Two-electron density-matrix bounds for purine (C₅H₄N₄), (8e, 8o)

The model geometry is planar Cs, with these bond lengths in Å: C1–N1 1.33; C1–N4 1.32; C2–N1 1.32; C2–C3 1.39; C3–N2 1.37; C3–C5 1.42; C4–N2 1.29; C4–N3 1.37; C5–N3 1.36; C5–N4 1.32; C1–H1 1.08; C2–H2 1.08; C4–H3 1.07; N3–H4 1.01. Angles: N3–C5–C3 106°, N4–C5–C3 125°, C2–C3–C5 116°, N2–C3–C5 109°, C1–N4–C5 113°, H4–N3–C5 126°, H2–C2–C3 123°, H3–C4–N3 122°, H1–C1–N4 116°. H is the Coulomb Hamiltonian of 8 electrons in the 8 natural orbitals of a ¹A′ CASSCF/6-31G solution, with 27 inner orbitals (23 a′, 4 a″) kept full. This finite model is defined by its integrals in double precision, and its lower bounds say nothing about the continuum.

Orbitals (Cs labels; main atomic weights):
1 (a′): σ(C5–N3); N3 2p 33%, N3 2s 21%, C5 2p 21%
2 (a′): σ(N3–H4); N3 2p 54%, H4 1s 30%
3 (a′): σ(C5–N4); N4 2p 46%, C5 2p 36%
4 (a″): π(C5–N4, C1–N4); N4 2p 56%, C5 2p 26%
5 (a″): π*(C5–N4, C1–N4); N4 2p 38%, C5 2p 33%
6 (a′): σ*(C5–N4); C5 2s 31%, N4 2p 28%, C5 2p 20%
7 (a′): σ*(N3–H4); H4 1s 58%, N3 2p 20%
8 (a′): σ*(C5–N3); C5 2p 46%, N3 2p 29%

The determinant Φ with occupations |22220000⟩ lies at −409.2574 hartree. E is H's lowest singlet eigenvalue, in millihartree (mEh) from there, and −E will be called the correlation energy. How closely does each positivity condition bound E, and what does it forbid?

Energy bounds are rounded outwards (lower ones down, upper ones up). The gaps and percentages that follow come from the printed numbers, and are rounded down where marked ≥.

⟨H⟩ is linear in the one- and two-electron density matrices (the moments), so its minimum under conditions that every state obeys is a lower bound, here certified in interval arithmetic. The minimizing moments are called the optimum. With annihilators a, occupations n = a†a and their total N, ⟨B†B⟩ ≥ 0 for any linear combination B of monomials aa (D), a†a† (Q) or a†a (G). For aaa (T1) or a†aa (T2), the three-electron terms cancel in ⟨B†B + BB†⟩ ≥ 0. The moments are spin-invariant, and obey the sum rules ⟨X(N − 8)⟩ = ⟨XS_z⟩ = 0 for X = 1 or a†a. So the 8 electrons form 10 singlet and 18 triplet pairs, as do the 8 holes. The 616 distinct moments fill blocks of these sizes.
operators | A′ | A″
D, Q, spin 0 | 24 | 12
D, Q, spin 1 | 16 | 12
G, spin 0 | 40 | 24
G, spin 1 | 40 | 24
T1, spin 1/2 | 94 | 74
T1, spin 3/2 | 26 | 30
T2, spin 1/2 | 288 | 224
T2, spin 3/2 | 120 | 104

H couples Φ by V = 129 mEh to a function with occupations |22202000⟩ that lies Δ = 951 above it, so those two alone reach about Δ/2 − √(V² + Δ²/4) = −17. Full CI (924 ¹A′ functions) gives a state Ψ with the leading weights |22220000⟩ 0.957, |22202000⟩ 0.013, |22111100⟩ 0.0079, |20220020⟩ 0.0051, |22020200⟩ 0.0034, |02220002⟩ 0.0016 and occupations 1.986, 1.982, 1.980, 1.964, 0.036, 0.021, 0.017, 0.014. Ψ proves E ≤ −87.3788 and is numerically exact, so a lower bound's gap to that is its own slack. Among cheaper upper bounds, CISD (87 functions) gives −84.5, CISDT (299 functions) gives −84.6 and CISDTQ (625 functions) gives −87.345.

In the ladder, Pauli caps each spin orbital at one electron. An eigenvalue is the least value of a condition's mean square over B with coefficients of norm 1, and the last column has those below −10⁻⁵ of the next two conditions, at each optimum.
conditions | E ≥ | gap | gap over −E | seconds | eigenvalues
D | −5581 | 5493.6212 | 6287% | 0.1 | Q −3.0, G −12
D+Pauli | −4323 | 4235.6212 | 4847% | 0.1 | Q −1.0, G −6.0
DQ | −334 | 246.6212 | 282% | 0.1 | G −0.79, T1 −0.17
DG | −94.65 | 7.2712 | 8.3% | 0.2 | Q −0.020, T1 −0.019
DQG | −92.16 | 4.7812 | 5.5% | 0.2 | T1 −0.0036, T2 −0.0056
DQG+T1 | −88.664 | 1.2852 | 1.5% | 0.5 | T2 −0.0022
DQG+T2 | −87.5599 | 0.1811 | 0.21% | 3.8 | –
DQG+T1+T2 | −87.5597 | 0.1809 | 0.21% | 4.1 | –

D alone lets orbital 3 [σ(C5–N4)] hold 3.57 electrons, and Pauli closes 23% of the D gap.

The D+Pauli optimum violates Q, for example on orbital 3 [σ(C5–N4)]. For B = a†₃↑a†₃↓, B†B = (1−n₃↑)(1−n₃↓) = 1 − n₃↑ − n₃↓ + n₃↑n₃↓ has the mean 0.005 in Ψ, but −0.912 in that optimum. In all, Q closes 94% of the D+Pauli gap. Imposing this inequality alone gives E ≥ −4196, or 3.2% of the gain from Q.

The DQ optimum violates G, for example on orbitals 6 [σ*(C5–N4)] and 7 [σ*(N3–H4)]. For B = a†₇↑a₆↓, B†B = n₆↓(1−n₇↑) = n₆↓ − n₆↓n₇↑ has the mean 0.010 in Ψ, but −0.036 in that optimum. In all, G closes 98% of the DQ gap. Imposing this inequality alone gains next to nothing. All of G on these 2 orbitals gives E ≥ −332, or 0.8% of the gain from G.

The DG optimum violates Q, for example on orbitals 1 [σ(C5–N3)], 4 [π(C5–N4, C1–N4)] and 5 [π*(C5–N4, C1–N4)]. Take B₁ = a†₅↑a†₅↓, B₂ = a†₄↑a†₄↓ and B₃ = a†₁↑a†₁↓.
rounded mean of | Ψ | DG
B₁†B₁ = (1−n₅↑)(1−n₅↓) = 1 − n₅↑ − n₅↓ + n₅↑n₅↓ | 0.9775 | 0.9783
B₂†B₂ = (1−n₄↑)(1−n₄↓) = 1 − n₄↑ − n₄↓ + n₄↑n₄↓ | 0.0131 | 0.0128
B₃†B₃ = (1−n₁↑)(1−n₁↓) = 1 − n₁↑ − n₁↓ + n₁↑n₁↓ | 0.0040 | 0.0040
B₁†B₂ = a₅↓a₅↑a†₄↑a†₄↓ = a†₄↑a†₄↓a₅↓a₅↑ | −0.1123 | −0.1181
B₁†B₃ = a₅↓a₅↑a†₁↑a†₁↓ = a†₁↑a†₁↓a₅↓a₅↑ | −0.0028 | −0.0290
B₂†B₃ = a₄↓a₄↑a†₁↑a†₁↓ = a†₁↑a†₁↓a₄↓a₄↑ | 0.0006 | −0.0017
For B = B₁ + 6B₂ + 4B₃, the last column gives ⟨B†B⟩ = 0.9783 + 36×0.0128 + 16×0.0040 − 12×0.1181 − 8×0.0290 − 48×0.0017 = −0.2277, against 0.1719 in Ψ. In all, Q closes 34% of the DG gap. Imposing this 3×3 block alone gives E ≥ −94.61, or 1.6% of the gain from Q. All of Q on these 3 orbitals gives E ≥ −94.61, or 1.6% of that gain.

The DQG optimum violates T1, for example on orbitals 3 [σ(C5–N4)], 6 [σ*(C5–N4)] and 8 [σ*(C5–N3)]. Take B₁ = a₈↓a₈↑a₃↑ and B₂ = a₈↓a₆↑a₃↑ (braces are anticommutators).
rounded mean of | Ψ | DQG
{B₁†, B₁} = n₃↑n₈↑n₈↓ + (1−n₃↑)(1−n₈↑)(1−n₈↓) = 1 − n₃↑ − n₈↑ − n₈↓ + n₃↑n₈↑ + n₃↑n₈↓ + n₈↑n₈↓ | 0.0117 | 0.0087
{B₂†, B₂} = n₃↑n₆↑n₈↓ + (1−n₃↑)(1−n₆↑)(1−n₈↓) | 0.0019 | 0.0000
{B₁†, B₂} = [n₃↑n₈↓ − (1−n₃↑)(1−n₈↓)]a†₈↑a₆↑ = −(1 − n₃↑ − n₈↓)a†₈↑a₆↑ | 0.0039 | 0.0034
In the last column B₂ has a mean square of about zero, which by Cauchy–Schwarz leaves no room for such a cross term. For B = B₁ − 2B₂, ⟨B†B + BB†⟩ = 0.0087 + 4×0.0000 − 4×0.0034 = −0.0049, against 0.0037 in Ψ. In all, T1 closes 73% of the DQG gap. Imposing this 2×2 block alone gives E ≥ −92.10, or 1.7% of the gain from T1. All of T1 on these 3 orbitals gives E ≥ −92.09, or 2.0% of that gain.

The DQG optimum violates T2, for example on orbitals 4 [π(C5–N4, C1–N4)], 5 [π*(C5–N4, C1–N4)], 7 [σ*(N3–H4)] and 8 [σ*(C5–N3)]. Take B₁ = a†₈↑a₅↑a₄↑ and B₂ = a†₇↑a₅↑a₄↑.
rounded mean of | Ψ | DQG
{B₁†, B₁} = n₄↑n₅↑(1−n₈↑) + (1−n₄↑)(1−n₅↑)n₈↑ = n₈↑ + n₄↑n₅↑ − n₄↑n₈↑ − n₅↑n₈↑ | 0.0005 | 0.0005
{B₂†, B₂} = n₄↑n₅↑(1−n₇↑) + (1−n₄↑)(1−n₅↑)n₇↑ | 0.0005 | 0.0003
{B₁†, B₂} = −[n₄↑n₅↑ − (1−n₄↑)(1−n₅↑)]a†₇↑a₈↑ = (1 − n₄↑ − n₅↑)a†₇↑a₈↑ | 0.0000 | −0.0010
In the last column the cross term's size exceeds the Cauchy–Schwarz limit √(0.0005×0.0003) = 0.0004. For B = B₁ + B₂, ⟨B†B + BB†⟩ = 0.0005 + 0.0003 − 2×0.0010 = −0.0012, against 0.0010 in Ψ. In all, T2 closes 96% of the DQG gap. Imposing this 2×2 block alone gains next to nothing. All of T2 on these 4 orbitals gives E ≥ −92.12, or 0.9% of the gain from T2.

T2 closes 86% of the DQG+T1 gap. Its eigenvalue −0.0022 at that optimum belongs to B = 0.52 n₇↑a₂↑ + 0.44 n₇↓a₂↑ − 0.37 n₂↓a₂↑ − 0.21 n₇↑a₁↑ − 0.16 n₇↓a₁↑ + …

The optima's moments, here and above, are uncertified. In this selection, n with no arrow counts both spins, and S is an orbital's spin.
rounded mean of | Ψ | DQG+T1+T2 | DQG+T1 | DQG | DQ
n₁ | 1.986 | 1.986 | 1.986 | 1.984 | 1.911
n₂ | 1.982 | 1.982 | 1.981 | 1.981 | 1.862
n₃ | 1.980 | 1.979 | 1.978 | 1.979 | 1.871
n₄ | 1.964 | 1.964 | 1.963 | 1.961 | 1.868
n₅ | 0.036 | 0.036 | 0.037 | 0.039 | 0.132
n₆ | 0.021 | 0.021 | 0.022 | 0.022 | 0.128
n₇ | 0.017 | 0.018 | 0.018 | 0.018 | 0.146
n₈ | 0.014 | 0.014 | 0.014 | 0.017 | 0.083
a†₅↑a†₅↓a₄↓a₄↑ | −0.112 | −0.112 | −0.114 | −0.117 | −0.268
a†₇↑a†₇↓a₂↓a₂↑ | −0.072 | −0.072 | −0.074 | −0.075 | −0.115
a†₆↑a†₆↓a₃↓a₃↑ | −0.059 | −0.060 | −0.060 | −0.061 | −0.142
S₄·S₅ | −0.006 | −0.006 | −0.006 | −0.005 | 0.000
S₃·S₆ | −0.005 | −0.005 | −0.006 | −0.006 | 0.001

So −87.5597 ≤ E ≤ −87.3788. CISD provably holds at least 84.5/92.16 ≥ 91.6% of the correlation energy by DQG, and 84.5/87.5597 ≥ 96.5% by DQG+T1+T2.